Three protons and three neutrons in the 0g9/2 shell with pairing and a quadrupole force: bounds on the lowest I = 2, T = 0 level

Three protons and three neutrons occupy one j = 9/2 orbit, a finite basis of 20 states, as in the simplest model of ⁸⁶Tc on a ⁸⁰Zr core. In MeV,
H = −3 n₀ − 0.88 n₁ − 0.65 n₂ − 0.35 n₃ − 0.02 n₄ + 0.29 n₅ + 0.48 n₆ + 0.48 n₇ + 0.18 n₈ − 0.55 n₉,
where n_J counts the pairs of angular momentum J = 0, …, 9 (isospin 1 for even J, 0 for odd). The pair energies are those of a quadrupole–quadrupole attraction, rounded, with a further 2 MeV of attraction for J = 0. Bound E, the lowest of the ten levels with total spin I = 2 and isospin T = 0.

Bounds are rounded outwards (lower ones down, upper ones up), and the certificate's collected terms down. Gaps and percentages come from the printed numbers.

⟨H⟩ depends only on the mean n_J ≥ 0, so minimizing it under any conditions that every state obeys bounds E from below. There are 6·5/2 = 15 pairs, so E ≥ 15·(−3) = −45. Written as a sum over pairs, T² fixes Y = n₀ + n₂ + n₄ + n₆ + n₈ at T(T + 1)/2 + 3·6·4/8 = 9. Likewise I² fixes X = 2 n₁ + 6 n₂ + 12 n₃ + 20 n₄ + 30 n₅ + 42 n₆ + 56 n₇ + 72 n₈ + 90 n₉ at I(I + 1) + 6·4·j(j + 1) = 6 + 594 = 600. These sum rules give −27.65, at n₀ = 49/6, n₈ = 5/6 and n₉ = 6.

The square of the rank-k multipole operator (k = 2, …, 9) can't be negative. Recoupled into pairs, it is G_k = 6 + 2 Σ R_k(J) n_J ≥ 0, with R_k(J) = −10(−1)^J{9/2 9/2 J; 9/2 9/2 k} (a 6j symbol). The isovector one (k ≥ 1) is G′_k = 18 + 2 (Σ_(J even) − 3 Σ_(J odd)) R_k(J) n_J ≥ 0. The SO(5) quasi-spin Casimir gives n₀ = [(6 − v)(20 − v)/4 + t(t + 1)]/10 at seniority v and reduced isospin t. State counting allows (v, t) = (4, 1) and (6, 0), with n₀ = 1 and 0, so n₀ ≤ 1.

Of these 18 inequalities the minimum violates eight. Each step imposes the violated one that raises the bound most. Only the closest runners-up are named, and bounds come from the unrounded minima.
1. Imposing n₀ ≤ 1 gives E ≥ −11.35, at n₀ = 1, n₂ = 86/11, n₈ = 2/11 and n₉ = 6. In its place, G₉ (which was −10) would give −18.65, G₅ (which was −10) would give −18.95 and G₇ (which was −10) would give −19.97.
2. G′₁ = 18 − (198 n₀ − 570 n₁ + 174 n₂ − 450 n₃ + 118 n₄ − 234 n₅ + 30 n₆ + 78 n₇ − 90 n₈ + 486 n₉)/99 is −27.0 there. Imposing G′₁ ≥ 0 gives E ≥ −9.88, at n₀ = 1, n₁ ≈ 1.90, n₂ = 465/88, n₈ = 239/88 and n₉ ≈ 4.10. In its place, G₉ (which was −4.5) would give −10.22 and G′₃ (which was −0.20) would give −11.33.
3. G₃ = 6 − (6006 n₀ + 4550 n₁ + 2093 n₂ − 555 n₃ − 2429 n₄ − 2709 n₅ − 1120 n₆ + 1568 n₇ + 2940 n₈ − 1764 n₉)/3003 is −2.81 there. Imposing G₃ ≥ 0 gives E ≥ −9.06, at n₀ = 1, n₁ ≈ 1.90, n₂ ≈ 3.87, n₄ ≈ 1.80, n₈ ≈ 2.33 and n₉ ≈ 4.10.
Now all 18 hold. For a certificate, subtract the conditions with rounded multipliers, collect terms, and give all 15 pairs the lowest coefficient:
H ≥ H − 1.89 (1 − n₀) − 0.105 G′₁ − 0.29 G₃ − 0.745 (Y − 9) − 0.00957 (X − 600)
≥ 6.9270 − 1.0650 n₀ − 1.0643 n₁ − 1.0658 n₂ − 0.9958 n₃ − 1.0659 n₄ − 0.5069 n₅ − 0.7433 n₆ + 0.1782 n₇ − 1.0656 n₈ − 1.0662 n₉
≥ 6.9270 − 15·1.0662 ≥ −9.07. The unrounded certificate, which isn't printed, proves the stronger −9.06.
Leaving out one group at a time, the linear program falls to −12.60 without seniority, to −9.96 without the G′_k and to −9.88 without the odd-rank G_k, and can spare the even-rank G_k.

Trial states in this sector bound E from above. One of greatest G₂, with n_J ≈ 0.80, 0.84, 2.19, 1.20, 2.23, 0.81, 0.76, 0.89, 3.01, 2.25, gives E ≤ −4.69. The best I = 2, T = 0 vector in 858 determinants (0.2 s), with n_J ≈ 0.92, 0.81, 2.11, 1.25, 1.99, 0.83, 0.97, 0.92, 3.01, 2.19, gives E ≤ −4.84. The best vector's excess of 4.23 MeV over −9.07 comes from the certificate's terms (multiplier times value in the unrounded state), led by 0.105·13.3 for G′₁ (33%), 1.2444·0.920 for n₇ (27%), 0.29·2.26 for G₃ (15%), 0.5593·0.829 for n₅ (11%) and 0.3229·0.965 for n₆ (7%).

For O of the form a†a†a† (T1) or a†a†a (T2), the three-body terms of O†O + OO† ≥ 0 cancel, which leaves 49 matrix conditions on the n_J, of size ≤ 10. Step 3 violates 20, above all T2 at rank 11/2 and isospin 1/2. That one implies 7 n₀ + 38 n₁ − 15 n₂ + 123 n₃ − 4 n₄ + 82 n₅ + 10 n₆ + 38 n₇ + 24 n₈ − 43 n₉ ≥ 0, where step 3 has −106, and this cut alone gives −8.98. With all 49, a minimum (uncertified) has n_J ≈ 1.00, 0.96, 3.63, 1.05, 1.60, 0.39, 0.00, 0.10, 2.77, 3.51.
conditions | E ≥ | gap | time
sum rules | −27.65 | 470% | <1 ms
linear program | −9.06 | 87% | 2 ms
+ T1 | −9.06 | 87% | 20 ms
+ T2 | −7.89 | 63% | 0.1 s
Gaps to the upper bound are shares of the 4.85 MeV of binding below 0.01, the mean energy of all T = 0 states. So −7.89 ≤ E ≤ −4.84 MeV, with the lower bound from the T2 row, whose own certificate isn't printed.

Nearby spins have these numbers of levels, two lower bounds and upper bound.
I | levels | linear program | + T1, T2 | E ≤
1 | 13 | −10.61 | −9.53 | −6.49
2 | 10 | −9.06 | −7.89 | −4.84
3 | 24 | −10.52 | −9.42 | −6.08
4 | 19 | −8.93 | −7.74 | −4.36
5 | 28 | −10.34 | −9.21 | −5.95
6 | 24 | −8.72 | −7.50 | −4.31
7 | 30 | −10.10 | −8.85 | −6.25
8 | 22 | −8.43 | −7.11 | −5.78
The lowest T = 0 level lies at or below −6.49. Run on all 20 possible spins, listed or not, the linear program leaves I ≤ 15 for it, the least bound among the rest being −4.58 at I = 16. Adding T1 and T2 leaves I ≤ 10, the least bound among the rest being −6.28 at I = 11.